The one-dimensional soft-Coulomb model of H₃

Three electrons on a continuous line repel by w(r) = 1/√(r² + 1), in atomic units. Fixed nuclei of charges 1, 1 and 1 at x = −3.5, −0.5 and 3.5 attract each with v(x) = −1/√((x + 3.5)² + 1) − 1/√((x + 0.5)² + 1) − 1/√((x − 3.5)² + 1). E is the lowest doublet. Nuclear repulsion is not included.

Bounds, including those on v, orbital energies and Onsager's cost, are rounded outwards (lower ones down, upper ones up). Gaps and the percentage recovered come from the printed numbers.

Cutting the line at ±12 with Neumann conditions can only lower E, and v ≥ −0.268 outside. With one, two or three electrons out there, their repulsion dropped and the rest bounded as below, the energy is at least −2.207 − 0.268 = −2.475, −1.316 − 2 × 0.268 = −1.852 or −3 × 0.268 = −0.804. So a lower bound for |x| < 12 holds on the whole line, up to −2.475.

At the nuclei, v(−3.5) = −1 − 1/√10 − 1/√50 = −1.458, v(−0.5) = −1/√10 − 1 − 1/√17 = −1.559 and v(3.5) = −1/√50 − 1/√17 − 1 = −1.384. Inside the cuts, orbitals 1 to 4 have energies of at least −1.316, −1.121, −1.004, −0.694. Dropping w gives E ≥ −2 × 1.316 − 1.121 = −3.753.

Onsager: w is positive definite, so the three electrons with countercharges 0.8, 0.9 and 0.8 at −3.5, −0.5 and 3.5 have energy ≥ 0, self-terms included. In place of their repulsion, v becomes −0.2/√((x + 3.5)² + 1) − 0.1/√((x + 0.5)² + 1) − 0.2/√((x − 3.5)² + 1), at a cost of ½(3 + 0.8² + 0.9² + 0.8²)w(0) + 0.72w(3) + 0.72w(4) + 0.64w(7) ≤ 3.038. The new levels inside the cuts give E ≥ −2 × 0.185 − 0.131 − 3.038 = −3.539, recovering 21% of w's effect (about 1.00).

A preliminary trial state gives E ≤ −2.75. Bazley's inequality w ≥ P[P(w + c)⁻¹P]⁻¹P − c holds for any projection P and shift c > 0. If P keeps the orbital products with energy under the cutoff −2.75 + 3c, all others stay at or above −2.75, and a finite matrix gives the bound. Projected singly, the pairs in the orbitals (1,1,2), even or odd under exchange, would trade means for harmonic means:
pair | number | ⟨w⟩ | 1/⟨1/(w + 0.02)⟩ − 0.02
(1,1) even | 1 | 0.596 | 0.480
(1,2) odd | 1.5 | 0.382 − 0.095 ≈ 0.287 | 0.244
(1,2) even | 0.5 | 0.382 + 0.095 ≈ 0.477 | 0.350
First order is about −3.753 + 0.596 + 1.5 × 0.287 + 0.5 × 0.477 ≈ −2.488. The cutoff −2.69 keeps 34 doublets and gives −2.759. The best trial state's main configurations in the first eight orbitals have these uncertified weights.
orbitals | energy | in that matrix's lowest state | in the best trial state
(1,1,2) | −2 × 1.316 − 1.121 = −3.753 | 0.5319 | 0.5160
(1,1,3) | −2 × 1.316 − 1.004 = −3.636 | 0.1763 | 0.1692
(1,2,3) | −1.316 − 1.121 − 1.004 = −3.441 | 0.1391 | 0.1463
(1,1,4) | −2 × 1.316 − 0.694 = −3.326 | 0.0418 | 0.0432
(2,3,3) | −1.121 − 2 × 1.004 = −3.129 | 0.0298 | 0.0326
(2,2,3) | −2 × 1.121 − 1.004 = −3.246 | 0.0227 | 0.0244
(1,3,4) | −1.316 − 1.004 − 0.694 = −3.014 | 0.0171 | 0.0196
all others | – | 0.0413 | 0.0487

Rayleigh–Ritz with walls at ±12 gives upper bounds, and gaps are relative to w's effect, 1.00.
c | cutoff | Neumann states | lower | upper | gap | time
0.02 | −2.69 | 34 | −2.759 | −2.745 | 1.4% | 50 ms
0.2 | −2.15 | 96 | −2.7548 | −2.7522 | 0.26% | 60 ms
0.5 | −1.25 | 335 | −2.75359 | −2.75293 | 0.066% | 0.12 s
1 | 0.25 | 1053 | −2.75325 | −2.75308 | 0.017% | 0.76 s
At the fixed cutoff −1.25, c = 0.025 gives −2.75427, c = 0.25 gives −2.75382, c = 0.5 gives −2.75359 and c = 0.55 gives only the omitted states' −1.25 − 3 × 0.55 = −2.9. Altogether −2.75325 ≤ E ≤ −2.75308.

Moving the three nuclei gives:
spacings | nuclear repulsion | that plus E
2, 3 | w(2) + w(3) + w(5) = 0.9596 | [−2.10970, −2.10875]
2.5, 3.5 | w(2.5) + w(3.5) + w(6) = 0.8105 | [−2.08235, −2.08174]
3, 4 | w(3) + w(4) + w(7) = 0.700185 | [−2.05307, −2.05289]
3.5, 4.5 | w(3.5) + w(4.5) + w(8) = 0.6157 | [−2.03161, −2.03129]
4.5, 5.5 | w(4.5) + w(5.5) + w(10) = 0.4953 | [−2.01221, −2.01214]
The total rises at each step outwards.